The Neumann gap of a nonomino

A · · ·
B C D ·
E F G H
I · · ·

With ∂ψ/∂n = 0 on the boundary of these 9 unit squares, the continuum −∇² has λ₁ = 0. Bound λ₂. How good are the upper bounds from its area and moments?

Bounds are rounded outwards (lower ones down, upper ones up). Widths and ratios come from the printed bounds.

Let m be the mean of ψ on a square. Over adjacent pairs, Σ(m − m′)² ≤ ∫|∇ψ|², and the variance within the squares is at most ∫|∇ψ|²/π². Adding the variances between and within them gives 1/λ₂ ≤ 1/a + 1/π², where a is the gap of the squares' graph Laplacian.

Dropping BE and DG leaves a tree. Join every pair of squares by its path. By Cauchy–Schwarz, 9/a is at most the largest total length of the paths through one link.

link | smaller side | sizes | each side's summed distances to it | total length
CF | ABCD | 4, 5 | 4, 6 | 4×5 + 5×4 + 4×6 = 64
BC | AB | 2, 7 | 1, 12 | 2×7 + 7×1 + 2×12 = 45
EF | EI | 2, 7 | 1, 11 | 2×7 + 7×1 + 2×11 = 43
FG | GH | 2, 7 | 1, 11 | 2×7 + 7×1 + 2×11 = 43
AB | A | 1, 8 | 0, 19 | 8 + 19 = 27
EI | I | 1, 8 | 0, 18 | 8 + 18 = 26
GH | H | 1, 8 | 0, 18 | 8 + 18 = 26
CD | D | 1, 8 | 0, 14 | 8 + 14 = 22

So a ≥ 9/64 and λ₂ ≥ 0.138. The full Laplacian has the diagonal (1, 3, 3, 2, 3, 3, 3, 1, 1). With 0.425 taken off it, the pivots are 0.575, 0.836, 1.38, 0.850, −0.546, 13.7, 2.64, 0.196, 0.0025. Only E's is negative, so a > 0.425 and λ₂ ≥ 0.407. From above, try a bilinear ψ with these corner values:

−13 −14   ·   ·   ·
−12  −8   5  10   ·
−10  −5   6  16  24
−12  −8   7  19  23
−13 −14   ·   ·   ·

Summed from A to I, ∫|∇ψ|² = (112 + 160 + 892 + 436 + 160 + 1036 + 754 + 238 + 112)/6 = 650, ∫ψ² = (5020 + 2836 + 454 + 3292 + 2836 + 514 + 5560 + 15244 + 5020)/36 = 3398/3 and ∫ψ = 1/4. Without its mean, ψ gives λ₂ ≤ 0.574. On triangles of diameter h, Crouzeix–Raviart elements with Liu's correction, and conforming linear ones, give these lower and upper bounds:

h | edges | lower | upper | width/upper | time
1 | 62 | 0.467 | 0.571 | 18% | 6 ms
1/2 | 232 | 0.494 | 0.533 | 7.3% | 10 ms
1/4 | 896 | 0.504 | 0.519 | 2.9% | 20 ms
1/8 | 3520 | 0.5089 | 0.5143 | 1.0% | 0.1 s (also bounding λ₃ to λ₆)

From the picture's lower left corner, the centroid is (3/2, 35/18), the variances of x and y are 43/36 and 251/324, and their covariance is −1/9. So 4x − y, less its mean, gives λ₂ ≤ 0.819, which is 1.6 times the table's 0.5143. The disc of equal area (Szegő–Weinberger) gives 1.8412²π/9 ≤ 1.19, or 2.3 times.